Two strictly correlated electrons in a triple dot

In continuous three-dimensional space, the density ρ is a sum of normalized Gaussians ∝ exp(−a|r − R|²) with centres R on the z axis: weight 0.7 with a = 1 at z = 0, weight 0.6 with a = 1 at z = 1.5 and weight 0.7 with a = 4 at z = 3. At distance d the two electrons repel with 1/d. V is the least mean repulsion of any plan, a joint distribution of their positions with density ρ.

Bounds on V are rounded outwards (lower ones down, upper ones up). Percentages come from the printed numbers.

Let s be the distance from the z axis. Each electron has ⟨z⟩ = 1.5, a variance of 1.944 in z, and ⟨s²⟩ = 0.7375. The mean d² is at most 4(1.944 + 0.7375), which would need a fixed centre of mass. As 1/d is falling and convex in d², V ≥ 0.3053, which misses by 8.3% of V (in percentages, the best upper bound below stands for V). Independent electrons would repel by 0.700 (uncertified).

Putting them on opposite sides of the axis keeps ρ and maximizes d² = (z − z′)² + (s + s′)², which leaves a transport problem in the half-plane of (z, s). On a mesh, a plan that pairs cells gives an upper bound. A bilinear Kantorovich potential with u(r) + u(r′) ≤ 1/d everywhere gives V ≥ ∫ρu. Both allow for the curvature of 1/d, at most 2/d³, inside the cells, and for the density beyond the mesh.
cells | V ≥ | V ≤ | gap/V | time
18×6 | 0.299 | 0.338 | 12% | 0.1 s
30×10 | 0.3262 | 0.3344 | 2.5% | 0.3 s
48×16 | 0.33096 | 0.33338 | 0.73% | 1 s
72×24 | 0.33215 | 0.33305 | 0.27% | 8 s
108×36 | 0.33252 | 0.33292 | 0.12% | 89 s

Moving the dots, with their shapes fixed (72×24 cells):
centres | V ≥ | V ≤
0, 0.375, 0.75 | 0.5135 | 0.5156
0, 0.75, 1.5 | 0.4515 | 0.4532
0, 2.25, 4.5 | 0.2561 | 0.2569

The rest is uncertified, from the finest mesh. For an electron at a given z, the table has the density per unit length, the mean number to its left, its partner's mean position and distance, u on and off the axis, and half the Hartree potential on the axis, which an independent partner would give. Only the potentials' slopes are comparable.
z | per length | number to the left | partner's z | distance | u, s = 0 | u, s = 0.7 | ½v_H
−1 | 0.15 | 0.06 | 2.2 | 3.5 | 0.045 | 0.038 | 0.50
−0.5 | 0.31 | 0.17 | 2.6 | 3.4 | 0.087 | 0.078 | 0.61
0 | 0.43 | 0.36 | 2.8 | 3.2 | 0.134 | 0.122 | 0.70
0.5 | 0.43 | 0.58 | 2.9 | 2.9 | 0.189 | 0.172 | 0.76
1 | 0.41 | 0.79 | 3.0 | 2.7 | 0.255 | 0.229 | 0.78
1.5 | 0.38 | 0.99 | 1.2 | 2.9 | 0.317 | 0.277 | 0.80
2 | 0.29 | 1.16 | 0.2 | 3.0 | 0.279 | 0.253 | 0.83
2.5 | 0.42 | 1.31 | −0.2 | 3.3 | 0.240 | 0.218 | 0.98
3 | 0.83 | 1.64 | 0.2 | 3.1 | 0.198 | 0.175 | 1.10
3.5 | 0.30 | 1.94 | 1.0 | 2.7 | 0.143 | 0.118 | 0.84

The plan has a correlation coefficient of −0.71 along the axis and −0.79 across it. Its mean d² is 9.295, against the limit of 10.7, and d has mean 3.034 and spread 0.30. With 1.22 electrons below z = 2.25, both lie on one side of it with probability 0.22; the least possible is 0.22, and independence gives 0.52.